Quenched free energy of a disordered frustrated Ising chain

Ising spins ± sit on an infinite chain. A step adds a spin, with weight x if it equals the last one, times y if it differs from the one before that. Steps are independently of type A with y = 1 or B with y = 3, equally likely, and x = 2 throughout. Bound γ = lim ⟨ln Z⟩/N = −βf per step.

Bounds are rounded outwards (lower ones down, upper ones up), as are the least and greatest ratios below. Gaps come from the printed numbers.

The state is the last two spins, equal or not. From the old state (row) to the new (column), the transfer matrices are A = [2 1; 2 1] and B = [2 3; 6 1].

By Jensen, averaging Z itself bounds γ from above: (1/2)A + (1/2)B = [2 2; 4 1] has the characteristic polynomial λ² − 3λ − 6 and top eigenvalue (3 + √33)/2 ≈ 4.3723, so γ ≤ 1.4753. Multiplying each type's matrix by some c > 0 only adds ⟨ln c⟩ to γ, but can improve this annealed bound (Morita). Annealing shifts the types' frequencies to 0.341 and 0.659, and c = (2, 1) counters that. It gives [6 5; 10 3]/2, with eigenvalue (9 + √209)/4 ≈ 5.8642, and subtracting (1/2) ln 2 leaves γ ≤ 1.4223. Such weights on runs of 2, 3 and 4 steps give 1.4221089, 1.4221077 and 1.4221076. From below, ln Z is convex in the entries' logarithms, so each entry may be replaced by its geometric mean: [2 1.7321; 3.4641 1] has eigenvalue 4.0000, and γ ≥ 1.3862.

End the product of matrices with the column e = (1, 1), which doesn't change γ. A step M after the k steps W multiplies Z by a weighted mean of the ratios of WMe's components to We's, whatever came earlier. So the mean logarithms of the least and greatest ratio bound γ.
k = 0: Ae = (3, 3): 3; Be = (5, 7): 5 to 7. So (1/2) ln 3 + (1/2) ln 5 ≤ γ ≤ (1/2) ln 3 + (1/2) ln 7, or 1.354 ≤ γ ≤ 1.523.
k = 1: AAe = (9, 9): 3; ABe = (17, 17): 17/3; BAe = (15, 21): 3; BBe = (31, 37): 37/7 to 31/5. So (1/2) ln 3 + (1/4) ln(17/3) + (1/4) ln(37/7) ≤ γ ≤ (1/2) ln 3 + (1/4) ln(17/3) + (1/4) ln(31/5), or 1.399 ≤ γ ≤ 1.440.
k = 2: AAAe = (27, 27): 3; AABe = (51, 51): 17/3; ABAe = (51, 51): 3; ABBe = (99, 99): 99/17; BAAe = (45, 63): 3; BABe = (85, 119): 17/3; BBAe = (93, 111): 3; BBBe = (173, 223): 173/31 to 223/37. So 1.4181 ≤ γ ≤ 1.4278.
k = 3: AAAAe = (81, 81): 3; AAABe = (153, 153): 17/3; AABAe = (153, 153): 3; AABBe = (297, 297): 99/17; ABAAe = (153, 153): 3; ABABe = (289, 289): 17/3; ABBAe = (297, 297): 3; ABBBe = (569, 569): 569/99; BAAAe = (135, 189): 3; BAABe = (255, 357): 17/3; BABAe = (255, 357): 3; BABBe = (495, 693): 99/17; BBAAe = (279, 333): 3; BBABe = (527, 629): 17/3; BBBAe = (519, 669): 3; BBBBe = (1015, 1261): 5.654 to 5.868. The unrounded ratios give 1.4207 ≤ γ ≤ 1.4231.

Gaps are relative to the plain annealed bound's excess over the last row's midpoint, 0.0532.
k | sequences | γ ≥ | γ ≤ | gap | time
3 | 16 | 1.4207 | 1.4231 | 4.5% | <0.01 s
4 | 32 | 1.42187 | 1.42243 | 1.1% | <0.01 s
5 | 64 | 1.42203 | 1.42217 | 0.26% | <0.01 s
6 | 128 | 1.422094 | 1.422127 | 0.062% | <0.01 s
7 | 256 | 1.4221030 | 1.4221108 | 0.015% | <0.01 s
8 | 512 | 1.4221067 | 1.4221087 | 0.0038% | <0.01 s
10 | 2,048 | 1.42210749 | 1.42210761 | 0.00023% | 0.01 s

The periodic chain AB = [10 7; 10 7] grows at 1.4166 per step, below γ. Long pure stretches, with eigenvalues 3 and (3 + √73)/2, give 1.4258, above γ.